Closed walks for free fermions on an infinite decorated chain of three sites per cell

Each site has one fermion mode, and the number of particles is free. H is the sum of h over all shifts of the site numbers by multiples of 3. Enclose the ground-state energy per cell, e₀, for
  (a) h = (−c₁†c₂ − c₁†c₃ + c₁†c₅ + c₂†c₃ + c₂†c₅ − c₂†c₆ + h.c.) + 2c₂†c₂ + 2c₃†c₃
  (b) h = (−c₁†c₂ − c₁†c₃ − c₁†c₅ − c₂†c₃ − c₂†c₅ − c₂†c₆ + h.c.) + c₁†c₁ + 2c₃†c₃
  (c) h = (−c₁†c₂ − 3c₁†c₃ − 3c₁†c₅ − 2c₂†c₃ − c₂†c₅ − 2c₂†c₆ + h.c.) + c₁†c₁ + c₂†c₂ + c₃†c₃

Bounds, including intermediate ones, are rounded outwards (lower ones down, upper ones up). Percentages come from the rounded numbers as printed.

(a) Let T be the one-particle matrix, with traces per cell. Filling its negative levels gives e₀ = (tr T − S)/2, with S = tr |T|. S is bounded through the traces of powers of T, which are sums over closed walks. Here tr T = 4. Applied to each site's unit vector, T, T² and T³ give the nonzero amplitudes (with × marking repeats)
  site 1: {−1 ×2, 1}, {−3, −2, −1 ×3, 1 ×2, 2, 3}, {−12, −11, −2 ×3, −1, 1 ×3, 2, 6, 8 ×2}
  site 2: {−1 ×2, 1 ×4, 2}, {−3, −2, −1, 1 ×4, 2 ×2, 4, 10}, {−14, −12, −3, −1, 1 ×4, 2, 3 ×2, 8, 11 ×2, 18, 34}
  site 3: {−1 ×2, 1, 2}, {−3 ×2, −1 ×4, 2, 4, 7}, {−14, −11, −6 ×2, −3, −2, −1 ×2, 1, 8, 18, 24}
Their squared norms add up to tr T² = 3 + 10 + 7 = 20, tr T⁴ = 31 + 142 + 91 = 264 and tr T⁶ = 449 + 2162 + 1369 = 3980. By Hölder's inequality, √((tr T²)³/tr T⁴) ≤ S ≤ √(n tr T²) for n sites. That is √(20³/264) ≤ S ≤ √(3·20), or 5.5048 ≤ S ≤ 7.7460.

By the rows' sums of absolute values, every level has a size x between 0 and 8. Sum over the levels a polynomial that is nonnegative there, and whose only odd power is x:
  (2x − 5)²(8 − x)(x + 13) = −4x⁴ + 491x² − 2205x + 2600, so S ≤ (−4·264 + 491·20 + 2600·3)/2205 ≤ 7.5121
  (x² − 5x + 5)²(x² + 10x + 30) = x⁶ − 35x⁴ + 575x² − 1250x + 750, so S ≤ (3980 − 35·264 + 575·20 + 750·3)/1250 = 6.792
Finally, e₀ = (4 − S)/2.

Hence −1.396 ≤ e₀ ≤ −0.7524, a gap of 23% of the upper bound's depth below the spectrum's mean (at 2). A grid of wavevectors gives −1.233 (uncertified).

(b) Here tr T = 3. Applied to each site's unit vector, T, T² and T³ give the nonzero amplitudes
  site 1: {−1 ×3, 1}, {−2, 1 ×5, 2 ×2, 4}, {−11, −10, −7, −3, −2 ×6, −1 ×2, 1, 2, 5}
  site 2: {−1 ×6}, {−1, 1 ×5, 2 ×4, 6}, {−12, −10 ×3, −9, −7, −5 ×2, −4, −2 ×3, −1 ×5, 1}
  site 3: {−1 ×3, 2}, {−2, −1, 1 ×4, 2 ×2, 7}, {−12, −11, −9, −3, −2 ×3, −1 ×3, 1 ×2, 2, 17}
So tr T² = 4 + 6 + 7 = 17, tr T⁴ = 33 + 58 + 66 = 157 and tr T⁶ = 335 + 658 + 665 = 1658. By Hölder's inequality, √(17³/157) ≤ S ≤ √(3·17), or 5.5940 ≤ S ≤ 7.1415.

Now x ≤ 6:
  (x − 2)²(6 − x)(x + 10) = −x⁴ + 72x² − 256x + 240, so S ≤ (−157 + 72·17 + 240·3)/256 = 1787/256 ≤ 6.9805
  (x² − 5x + 5)²(x² + 10x + 30) = x⁶ − 35x⁴ + 575x² − 1250x + 750, so S ≤ (1658 − 35·157 + 575·17 + 750·3)/1250 = 6.5504
  x(x − 3)²(6 − x)(2x² + 24x + 81) = −2x⁶ + 117x⁴ − 2349x² + 4374x, so S ≥ (2·1658 − 117·157 + 2349·17)/4374 ≥ 5.6881
Finally, e₀ = (3 − S)/2.

Hence −1.7752 ≤ e₀ ≤ −1.3440, a gap of 15% of the upper bound's depth below the spectrum's mean (at 3/2). A grid of wavevectors gives −1.668.

(c) Here tr T = 3. Applied to each site's unit vector, T, T² and T³ give the nonzero amplitudes
  site 1: {−3 ×2, −1, 1}, {−5, −4, 3 ×3, 6, 7 ×2, 8, 20}, {−106, −92, −32, −25 ×2, −23, −21 ×2, −13, −7, −6, −5, −3, 5, 10, 40}
  site 2: {−3, −2 ×2, −1 ×3, 1}, {−5, −2, 1 ×3, 2, 3, 5 ×2, 7 ×2, 11, 21}, {−106, −75, −72, −45 ×2, −32, −29 ×2, −13, −11, −10, −7, −3, −2, −1 ×2, 5, 14, 21}
  site 3: {−3, −2 ×2, 1}, {−4, −2, 1, 2, 4 ×2, 6, 8, 11, 18}, {−92, −75, −72, −23, −22 ×2, −20 ×2, −11, −10, −6, −5, −2, 10, 14, 32}
So tr T² = 20 + 21 + 18 = 59, tr T⁴ = 666 + 755 + 602 = 2023 and tr T⁶ = 25398 + 29917 + 23176 = 78491. By Hölder's inequality, √(59³/2023) ≤ S ≤ √(3·59), or 10.0758 ≤ S ≤ 13.3042.

Now x ≤ 11:
  (x − 4)²(11 − x)(x + 19) = −x⁴ + 257x² − 1800x + 3344, so S ≤ (−2023 + 257·59 + 3344·3)/1800 = 1931/150 ≤ 12.8734
  (x² − 9x + 16)²(x² + 18x + 97) = x⁶ − 114x⁴ + 6033x² − 23328x + 24832, so S ≤ (78491 − 114·2023 + 6033·59 + 24832·3)/23328 ≤ 11.9304
Finally, e₀ = (3 − S)/2.

Hence −4.4652 ≤ e₀ ≤ −3.5379, a gap of 18% of the upper bound's depth below the spectrum's mean (at 3/2). A grid of wavevectors gives −4.224.